A particle in a wavy disc with the harmonics 1, 2 and 5

A hard wall follows (ρ cos t, ρ sin t), with ρ = 1 + 0.15 cos t + 0.1 cos 2t + 0.05 cos 5t. Bound the lowest eigenvalue λ of the continuum −∇² inside.

Bounds, including those on the sums u and v, are rounded outwards (lower ones down, upper ones up). Percentages come from the printed bounds.

The area is 1.0175π, so Faber–Krahn gives λ ≥ 5.683. In polar coordinates, these two sums solve −∇²ψ = k²ψ exactly, for k = 2.39 and 2.45:

u = J₀(2.39r) + 0.33 J₁(2.39r) cos θ + 0.32 J₂(2.39r) cos 2θ − 0.09 J₃(2.39r) cos 3θ − 0.42 J₄(2.39r) cos 4θ + 5 J₅(2.39r) cos 5θ − 8.5 J₆(2.39r) cos 6θ
v = J₀(2.45r) + 0.4 J₁(2.45r) cos θ + 0.35 J₂(2.45r) cos 2θ − 0.19 J₃(2.45r) cos 3θ − 0.07 J₄(2.45r) cos 4θ + 4 J₅(2.45r) cos 5θ − 6.9 J₆(2.45r) cos 6θ

Along the part of the wall that symmetry doesn't repeat, with each term rounded to three decimals and left out if that gives zero:

t | r | u on the wall | v on the wall
0° | 1.300 | −0.294 + 0.098 + 0.156 − 0.029 − 0.062 + 0.249 − 0.117 = 0.001 | −0.316 + 0.107 + 0.169 − 0.065 − 0.011 + 0.221 − 0.108 = −0.003
15° | 1.244 | −0.251 + 0.111 + 0.135 − 0.019 − 0.027 + 0.054 = 0.003 | −0.276 + 0.124 + 0.147 − 0.043 − 0.005 + 0.048 = −0.005
30° | 1.137 | −0.150 + 0.125 + 0.075 + 0.020 − 0.122 + 0.057 = 0.005 | −0.179 + 0.144 + 0.083 + 0.004 − 0.108 + 0.053 = −0.003
45° | 1.071 | −0.077 + 0.112 + 0.014 + 0.033 − 0.076 = 0.006 | −0.108 + 0.131 + 0.032 + 0.006 − 0.068 = −0.007
60° | 1.050 | −0.053 + 0.082 − 0.072 + 0.020 + 0.016 + 0.050 − 0.037 = 0.006 | −0.084 + 0.096 − 0.080 + 0.044 + 0.003 + 0.044 − 0.034 = −0.011
75° | 1.001 | 0.007 + 0.045 − 0.119 + 0.013 − 0.013 + 0.077 = 0.010 | −0.024 + 0.053 − 0.133 + 0.028 − 0.002 + 0.069 = −0.009
90° | 0.900 | 0.138 − 0.123 − 0.018 + 0.015 = 0.012 | 0.108 − 0.139 − 0.003 + 0.014 = −0.020
105° | 0.826 | 0.238 − 0.049 − 0.096 − 0.008 − 0.007 − 0.032 = 0.046 | 0.210 − 0.060 − 0.109 − 0.018 − 0.001 − 0.029 = −0.007
120° | 0.850 | 0.206 − 0.095 − 0.058 − 0.012 + 0.008 − 0.019 − 0.011 = 0.019 | 0.177 − 0.114 − 0.065 − 0.027 + 0.001 − 0.017 − 0.010 = −0.055
135° | 0.929 | 0.099 − 0.129 − 0.011 + 0.021 + 0.040 = 0.020 | 0.068 − 0.154 − 0.024 + 0.004 + 0.036 = −0.070
150° | 0.963 | 0.054 − 0.154 + 0.066 + 0.012 + 0.058 + 0.023 = 0.059 | 0.023 − 0.183 + 0.074 + 0.002 + 0.052 + 0.021 = −0.011
165° | 0.929 | 0.099 − 0.176 + 0.111 + 0.011 − 0.010 − 0.015 = 0.020 | 0.069 − 0.210 + 0.124 + 0.024 − 0.002 − 0.013 = −0.008
180° | 0.900 | 0.138 − 0.186 + 0.123 + 0.014 − 0.018 − 0.049 − 0.015 = 0.007 | 0.108 − 0.222 + 0.139 + 0.031 − 0.003 − 0.044 − 0.014 = −0.005

A fine grid with a bound on the second derivative proves u ≥ 0.0010 and v ≤ −0.0022 on the whole wall. As v(0) = 1, a nodal domain of v lies inside, so λ ≤ 2.45² = 6.0025. If u were negative somewhere inside, that nodal domain would have the level 2.39², and so by Faber–Krahn an area of at least 1.012π. For r ≤ 0.1, |Jₘ(x)| ≤ (x/2)ᵐ/m! gives u ≥ J₀(0.239) − 0.042 > 0. The remaining area 1.0075π is too small. So u is positive, and by Barta λ ≥ 2.39² = 5.7121. Linear programs for the coefficients, which must leave a margin for the gaps in the grid, give:

highest order | lower | upper | gap/upper | time
0 | 3.42 | 8.55 | 60% | 0.1 s
1 | 4.50 | 7.25 | 38% | 0.2 s
2 | 5.23 | 6.43 | 19% | 0.2 s
4 | 5.28 | 6.34 | 17% | 0.4 s
7 | 5.76 | 5.95 | 3.2% | 0.4 s
11 | 5.821 | 5.891 | 1.2% | 0.6 s
17 | 5.841 | 5.870 | 0.49% | 1.0 s

The best lower bound, 5.841, beats Faber–Krahn by 2.8%.